The first electron miniband of a CdTe/CdMgTe superlattice with eight layers in 26 nm

At zero in-plane momentum, an electron's envelope u(z) has H = −(d/dz) p (d/dz) + V, with p = (38.1/m) meV nm² for a relative mass m. These model layers repeat without end:

layer | material | d (nm) | V (meV) | m
1 | Cd0.7Mg0.3Te | 2 | 360 | 0.12
2 | CdTe | 6 | 0 | 0.1
3 | Cd0.9Mg0.1Te | 2 | 120 | 0.11
4 | Cd0.7Mg0.3Te | 2 | 360 | 0.12
5 | CdTe | 5 | 0 | 0.1
6 | Cd0.9Mg0.1Te | 1.2 | 120 | 0.11
7 | Cd0.7Mg0.3Te | 0.8 | 360 | 0.12
8 | CdTe | 7 | 0 | 0.1

Enclose miniband 1 for all Bloch vectors, in meV.

All bounds are rounded outwards (lower ones down, upper ones up). Widths, gaps and percentages come from the printed bounds.

A free (Neumann) cut lets u jump, so it can only lower the levels. A hard (Dirichlet) one forces u = 0, and can only raise them. Neither leaves any dependence on the Bloch vector. Cutting all eight interfaces leaves boxes with levels V + p(jπ/d)², from j = 0 if free and j = 1 if hard. Here p ≈ 317.5, 381.0, 346.36, 317.5, 381.0, 346.36, 317.5, 381.0 and pπ²/d² ≈ 783.4, 104.5, 854.6, 783.4, 150.4, 2374, 4896, 76.74. Rounded outwards, the free levels start 0, 0 and the hard ones 77, 105.

Cutting through the middles of layers 1, 4 and 7 leaves three wells.

between layers | lowest free levels ≥ | lowest hard levels ≤
1 and 4 | 43.05 | 49.86, 190.66
4 and 7 | 50.99 | 70.96
7 and 1 | 31.33, 135.94 | 54.08

Sorted, these put miniband 1 in [31.33, 49.86] and miniband 2 above 43.05, which doesn't separate them.

Each level is certified by a count. A layer's solution with end values u and w gives ⟨H − E⟩ = a(u² + w²) − 2buw, where q = √(|E − V|/p), a = pq cot qd and b = pq/sin qd (hyperbolic if E < V). Adding these forms gives an exact Schur complement, a cyclic matrix in which neighbouring interfaces couple by −b (the last by +b if u is antiperiodic). So the levels below E number Σ ⌊qd/π⌋, over layers with E > V, plus that matrix's negative pivots (Wittrick–Williams).

By Floquet theory the bottom of miniband 1 is the first periodic level. At E = 39.16, with p and q unrounded in the later columns:

layer | E − V | q | qd | a | b
1 | −320.84 | 1.0052 | 2.010 | 330.823 | 87.048
2 | 39.16 | 0.3206 | 1.924 | −44.973 | 130.163
3 | −80.84 | 0.4831 | 0.966 | 223.994 | 148.906
4 | −320.84 | 1.0052 | 2.010 | 330.823 | 87.048
5 | 39.16 | 0.3206 | 1.603 | −3.933 | 122.211
6 | −80.84 | 0.4831 | 0.580 | 320.270 | 273.081
7 | −320.84 | 1.0052 | 0.804 | 478.957 | 357.118
8 | 39.16 | 0.3206 | 2.244 | −97.445 | 156.255

From the interface before layer 1, the diagonal is 233.378, 285.850, 179.021, 554.817, 326.890, 316.337, 799.227, 381.512 and the corner entry −156.255. These rounded entries have pivots 233, 253, 112, 357, 306, 267, 520, 0.19, of the same signs as the exact ones, so the count is 0 + 0 = 0 and the bottom is above 39.16.

The top of miniband 1 is the first antiperiodic level. At E = 39.57:

layer | E − V | q | qd | a | b
1 | −320.43 | 1.0046 | 2.009 | 330.6425 | 87.1086
2 | 39.57 | 0.3223 | 1.934 | −46.6133 | 131.3353
3 | −80.43 | 0.4819 | 0.964 | 223.7503 | 149.0173
4 | −320.43 | 1.0046 | 2.009 | 330.6425 | 87.1086
5 | 39.57 | 0.3223 | 1.611 | −4.9824 | 122.8861
6 | −80.43 | 0.4819 | 0.578 | 320.1133 | 273.1565
7 | −320.43 | 1.0046 | 0.804 | 478.8562 | 357.1648
8 | 39.57 | 0.3223 | 2.256 | −100.3309 | 158.5638

From the interface before layer 1, the diagonal is 230.3116, 284.0292, 177.1370, 554.3928, 325.6601, 315.1309, 798.9695, 378.5253 and the corner entry 158.5638. These rounded entries have pivots 230, 251, 108, 350, 304, 265, 518, −0.0063, of the same signs as the exact ones, so the count is 0 + 1 = 1 and the top is below 39.57.

Bisecting on the same count gives the levels for each choice of cut:

cut at | bottom ≥ | top ≤ | excess over the last row's width | time
every interface | 0 | 77 | 1.9×10⁴% | –
every barrier | 31.33 | 49.86 | 4487% | 0.3 s
middle of layer 1 only | 38.09 | 42.20 | 917% | 0.1 s on average
middle of layer 2 only | 39.12 | 40.16 | 157% | –
middle of layer 3 only | 34.29 | 39.80 | 1264% | –
middle of layer 4 only | 39.071 | 39.624 | 37% | –
middle of layer 5 only | 37.15 | 40.79 | 801% | –
middle of layer 6 only | 37.98 | 42.58 | 1039% | –
middle of layer 7 only | 32.7 | 44.8 | 2895% | –
middle of layer 8 only | 37.85 | 46.08 | 1937% | –
no cut | 39.166 | 39.570 | – | 0.1 s

The free cut in layer 7 loses about 6.5 at the bottom. Adding γu² just after it and subtracting γu² just before it changes nothing in the uncut crystal, but makes the bound 36.918 at γ = 76, 39.161 at γ = 150 and −54.382 at γ = 300 meV nm. These γ are chosen from the uncut crystal's edge state, as about half, once and twice its p(du/dz)/u ≈ 151 there.

With no cut, the bottom is also at most 39.167 and the top at least 39.569, so the width lies in [0.402, 0.404]. Miniband 2 starts in [46.569, 46.570], so the gap above lies in [6.999, 7.001].